Counting the levels of OH⁸⁺ under −25/18 at R = 6

An electron in ℝ³ has H = −½Δ − 8/r_A − 1/r_B in atomic units, with A and B fixed 6 apart. How many states, not counting spin, lie below E = −25/18?

Intervals for energies are rounded outwards (lower ends down, upper ends up). The percentage comes from the printed numbers.

The united atom, of charge 9, has n < 27/5 there, or 1 + 4 + 9 + 16 + 25 = 55 states. The classical phase space holds 45.5. None of this is a proof.

With ξ = (r_A+r_B)/6, η = (r_B−r_A)/6 and axial angular momentum ±m, 2r_Ar_B(H + 25/18) splits into
X = −∂(ξ²−1)∂ + m²/(ξ²−1) + 25(ξ²−1) − 54ξ and Y = −∂(1−η²)∂ + m²/(1−η²) + 25(1−η²) − 42η.
Its positive prefactor keeps the number of negative directions, so each pair of eigenvalues with αᵢ + βⱼ < 0 is one level under −25/18, whose united-atom name has l = j+m and n = i+l+1. On Laguerre and Legendre series X and Y are diagonal plus squares. Dropping all squares gives αᵢ ≥ 10(2i+m+1) − m²/4 − 77.76 and βⱼ ≥ l(l+1) − 42. Keeping the squares among the first N and L coefficients raises these floors, and setting the other coefficients to zero gives ceilings. That brackets the number of levels at each m:
N | L | m=0 | m=1 | m=2 | m=3 | m=4 | m≥5 | states | time
0 | 0 | 0–42 | 0–33 | 0–24 | 0–17 | 0–10 | 0–7 | 0–224 | 2 ms
2 | 3 | 5–36 | 3–26 | 3–17 | 1–10 | 0–3 | 0–1 | 19–150 | 20 ms
3 | 5 | 9–27 | 6–16 | 3–9 | 3–4 | 1 | 0 | 35–87 | 30 ms
4 | 7 | 11–21 | 9–11 | 6 | 3 | 1 | 0 | 49–63 | 40 ms
5 | 9 | 14–16 | 10 | 6 | 3 | 1 | 0 | 54–56 | 30 ms
6 | 12 | 15 | 10 | 6 | 3 | 1 | 0 | 55 | 30 ms

Here are the eigenvalues, each certified to a unit in its last place, and the last β with which each α has a negative sum. All of them grow with m, so the first empty m ends the list.
m = 0: α = −49.9, −36.3, −17.8, 4.3, 29.5, …; β = −29.2, −4.9, 16.2, 33.1, 43.2, 49.2, 59.5, …. −49.9 pairs up to 49.2 (1sσ to 6hσ); −36.3 pairs up to 33.1 (2sσ to 5fσ); −17.8 pairs up to 16.2 (3sσ to 5dσ); 4.3 pairs up to −4.9 (4sσ, 5pσ).
m = 1: α = −44.70, −28.16, −7.65, 16.10, 42.65, …; β = −16.22, 6.58, 25.84, 40.39, 49.61, …. −44.70 pairs up to 40.39 (2pπ to 5gπ); −28.16 pairs up to 25.84 (3pπ to 5fπ); −7.65 pairs up to 6.58 (4pπ, 5dπ); 16.10 pairs up to −16.22 (5pπ).
m = 2: α = −39.0, −20.0, 2.4, 27.7, …; β = −3.0, 18.3, 35.8, 48.9, …. −39.0 pairs up to 35.8 (3dδ to 5gδ); −20.0 pairs up to 18.3 (4dδ, 5fδ); 2.4 pairs up to −3.0 (5dδ).
m = 3: α = −32.8, −11.7, 12.3, …; β = 10.7, 30.5, 46.7, …. −32.8 pairs up to 30.5 (4fφ, 5gφ); −11.7 pairs up to 10.7 (5fφ).
m = 4: α = −26.4, −3.4, …; β = 24.7, 43.4, …. −26.4 pairs up to 24.7 (5gγ).
m = 5: α = −19.7, …; β = 39.4, …. No sum is negative.
That makes exactly 15 + 2×(10 + 6 + 3 + 1) = 55 states.

Compared with the united atom, 6hσ has sunk below −25/18 while 5sσ has risen above −25/18. The last level in is 5pπ, in [−1.3916, −1.3915], and the first out is 5sσ, in [−1.3833, −1.3832]. Phase space was 17% too low.

At R = 3, X's last terms become 6.25(ξ²−1) − 27ξ, and Y's 6.25(1−η²) − 21η.
m = 0: α = −31.0, −24.0, −14.9, −2.6, 12.2, 29.2, …; β = −13.5, 0.6, 11.9, 19.7, 26.0, 34.9, …. −31.0 pairs up to 26.0 (1sσ to 5gσ); −24.0 pairs up to 19.7 (2sσ to 5fσ); −14.9 pairs up to 11.9 (3sσ to 5dσ); −2.6 pairs up to 0.6 (4sσ, 5pσ); 12.2 pairs up to −13.5 (5sσ).
m = 1: α = −30.2, −20.9, −9.7, 4.1, 20.0, …; β = −5.7, 7.2, 17.3, 25.6, 34.9, …. −30.2 pairs up to 25.6 (2pπ to 5gπ); −20.9 pairs up to 17.3 (3pπ to 5fπ); −9.7 pairs up to 7.2 (4pπ, 5dπ); 4.1 pairs up to −5.7 (5pπ).
m = 2: α = −28.7, −17.6, −4.6, 10.4, …; β = 2.6, 14.6, 24.6, 34.7, …. −28.7 pairs up to 24.6 (3dδ to 5gδ); −17.6 pairs up to 14.6 (4dδ, 5fδ); −4.6 pairs up to 2.6 (5dδ).
m = 3: α = −26.9, −14.1, 0.3, …; β = 11.5, 23.2, 34.3, …. −26.9 pairs up to 23.2 (4fφ, 5gφ); −14.1 pairs up to 11.5 (5fφ).
m = 4: α = −24.7, −10.5, …; β = 21.5, 33.6, …. −24.7 pairs up to 21.5 (5gγ).
m = 5: α = −22.3, …; β = 32.8, …. No sum is negative.
That makes exactly 15 + 2×(10 + 6 + 3 + 1) = 55 states. From R = 6, the list gains 5sσ but loses 6hσ.

At R = 12, X's last terms become 100(ξ²−1) − 108ξ, and Y's 100(1−η²) − 84η.
m = 0: α = −93.0, −59.8, −22.0, 19.8, 65.0, …; β = −61.0, −16.6, 24.1, 60.7, 92.2, 97.7, …. −93.0 pairs up to 92.2 (1sσ to 5gσ); −59.8 pairs up to 24.1 (2sσ to 4dσ); −22.0 pairs up to −16.6 (3sσ, 4pσ); 19.8 pairs up to −61.0 (4sσ).
m = 1: α = −77.65, −41.99, −2.09, 41.49, …; β = −37.93, 4.72, 43.53, 77.79, …. −77.65 pairs up to 43.53 (2pπ to 4fπ); −41.99 pairs up to 4.72 (3pπ, 4dπ); −2.09 pairs up to −37.93 (4pπ).
m = 2: α = −62.0, −24.1, 17.8, …; β = −14.7, 26.2, 62.9, …. −62.0 pairs up to 26.2 (3dδ, 4fδ); −24.1 pairs up to −14.7 (4dδ).
m = 3: α = −46.2, −6.1, …; β = 8.7, 47.8, …. −46.2 pairs up to 8.7 (4fφ).
m = 4: α = −30.2, …; β = 32.3, …. No sum is negative.
That makes exactly 11 + 2×(6 + 3 + 1) = 31 states. From R = 6, the list loses 14 levels.